Is Seidl's plan optimal for four electrons with a softened Coulomb repulsion?

On a continuous line, the unit cells from x = 0 to 12 have constant densities ρ = A 0.1, B 0.1, C 0.1, D 0.1, E 0.2, F 0.2, G 0.3, H 0.3, J 0.4, K 0.6, L 0.7, M 0.9. Pairs at distance d repel with w = 1/√(d² + 6.25). V is the least mean repulsion of any plan, a joint distribution of the 4 positions with density ρ.

Bounds on V are rounded outwards (lower ones down, upper ones up), and percentages come from the printed numbers. Numbers after “at least” are rounded down, and those after “within” up, as is the constant κ.

With ∫xρ = 33.8 and ∫x²ρ ≈ 321.33, the mean d² of a pair is at most (2/3)(321.33 − 1142.44/4) ≈ 23.8, which would need a fixed centre of mass. As w is falling and convex in d², V ≥ 1.094.

The running totals of ρ are 0.1, 0.2, 0.3, 0.4, 0.6, 0.8, 1.1, 1.4, 1.8, 2.4, 3.1, 4. Seidl's plan puts particles where they reach t, t + 1, t + 2 and t + 3, for t uniform in (0, 1), moving linearly through
t | positions | repulsion, at the unrounded positions
0 | 0, 6.67, 9.33, 10.86 | 1.154
0.1 | 1, 7, 9.5, 11 | 1.202
0.2 | 2, 7.33, 9.67, 11.11 | 1.259
0.3 | 3, 7.67, 9.83, 11.22 | 1.325
0.4 | 4, 8, 10, 11.33 | 1.400
0.6 | 5, 8.5, 10.29, 11.56 | 1.481
0.8 | 6, 9, 10.57, 11.78 | 1.573
1 | 6.67, 9.33, 10.86, 12 | 1.627
Integrating over t gives V ≤ 1.419245. The plan would be optimal if w were convex in d, but w is concave below d ≈ 1.77. The tangent at d = 3.19 stays under w down to 0, and using it on that stretch makes w convex and gives V ≥ 1.391926. The two differ because neighbours come within 1.15.

A plan on cell centres becomes a continuous one, with the same distances, when all particles slide together across their cells. This one gives V ≤ 1.431:
probability | cells | d | repulsion, rounded
0.1 | AGKM | 6, 9, 11, 3, 5, 2 | 0.154 + 0.107 + 0.089 + 0.256 + 0.179 + 0.312 = 1.097
0.1 | BHKM | 6, 8, 10, 2, 4, 2 | 0.154 + 0.119 + 0.097 + 0.312 + 0.212 + 0.312 = 1.206
0.1 | CHLL | 5, 8, 8, 3, 3, 0 | 0.179 + 0.119 + 0.119 + 0.256 + 0.256 + 0.400 = 1.329
0.1 | DHLM | 4, 7, 8, 3, 4, 1 | 0.212 + 0.135 + 0.119 + 0.256 + 0.212 + 0.371 = 1.305
0.2 | EJLM | 4, 6, 7, 2, 3, 1 | 0.212 + 0.154 + 0.135 + 0.312 + 0.256 + 0.371 = 1.440
0.2 | FJLM | 3, 5, 6, 2, 3, 1 | 0.256 + 0.179 + 0.154 + 0.312 + 0.256 + 0.371 = 1.528
0.2 | GKKM | 3, 3, 5, 0, 2, 2 | 0.256 + 0.256 + 0.179 + 0.400 + 0.312 + 0.312 = 1.715

For a lower bound, take any plan and round each coordinate up or down at random, independently and without bias, to a mesh of spacing h. That adds a variance of h²/6 on average, so if w″ ≤ κ the repulsion rises by at most κh²/6 for each pair, or κh² in all. Here w″ peaks at d² = 9.375, and κ = 0.013 suffices. Whatever the plan, each cell's weight goes equally to its ends, giving node occupations m. So for any potential u on the nodes, the rounded plan costs at least the mesh bound, Σmu + min(repulsion − Σu), minimized over all their configurations. For h = 1, with an optimal u rounded:
x = 0, 1, 2, 3, 4, 5, 6, 7, 8, 9, 10, 11, 12: m = 0.05, 0.1, 0.1, 0.1, 0.15, 0.2, 0.25, 0.3, 0.35, 0.5, 0.65, 0.8, 0.45; u = 0, 0.038, 0.085, 0.138, 0.202, 0.285, 0.383, 0.509, 0.584, 0.643, 0.635, 0.591, 0.476
Rounded down, Σmu is 1.9875 and the minimum is −0.5764, with particles at 5, 9, 9 and 12.

Finer meshes, with upper bounds from sliding plans across cells of side h (the best of which stands for V in gap/V), give
h | nodes | mesh bound | κh², rounded up | V ≥ | V ≤ | gap/V | time
1 | 13 | 1.411 | 0.013 | 1.398 | 1.431 | 2.3% | 0.02 s
1/2 | 25 | 1.4162 | 0.0033 | 1.4129 | 1.4213 | 0.59% | 0.05 s
1/4 | 49 | 1.41762 | 0.00082 | 1.41680 | 1.41871 | 0.13% | 0.3 s
1/8 | 97 | 1.41790 | 0.00021 | 1.41769 | 1.41821 | 0.037% | 3 s

In the finest mesh plan, particles can coincide, and the centre of mass has variance 0.65, against 0.75 in Seidl's. A particle's mean distance to its nearest neighbour, by its cell, is (uncertified)
cell | A | B | C | D | E | F | G | H | J | K | L | M
Seidl's plan | 6.33 | 5.67 | 5.00 | 4.33 | 3.75 | 3.25 | 2.75 | 2.25 | 1.79 | 1.48 | 1.28 | 1.30
mesh plan | 6.33 | 5.67 | 5.00 | 4.33 | 3.75 | 3.38 | 2.70 | 2.37 | 1.99 | 1.14 | 0.92 | 1.45

The best of these bounds are 1.41769 ≤ V ≤ 1.41821, so Seidl's plan is too high by at least 0.072%. Changing the range in w = 1/√(d² + s), and taking the better of the mesh h = 1/8 and the bounds from Seidl's plan:
s | V ≥ | V ≤ | Seidl's plan | which is
1 | 1.92873 | 1.92902 | 1.92902 | within 0.016%, but not proved optimal
2.25 | 1.73803 | 1.73893 | 1.73893 | within 0.052%, but not proved optimal
16 | 1.09127 | 1.09146 | 1.09445 | too high by at least 0.27%
56.25 | 0.69539 | 0.69544 | 0.69862 | too high by at least 0.45%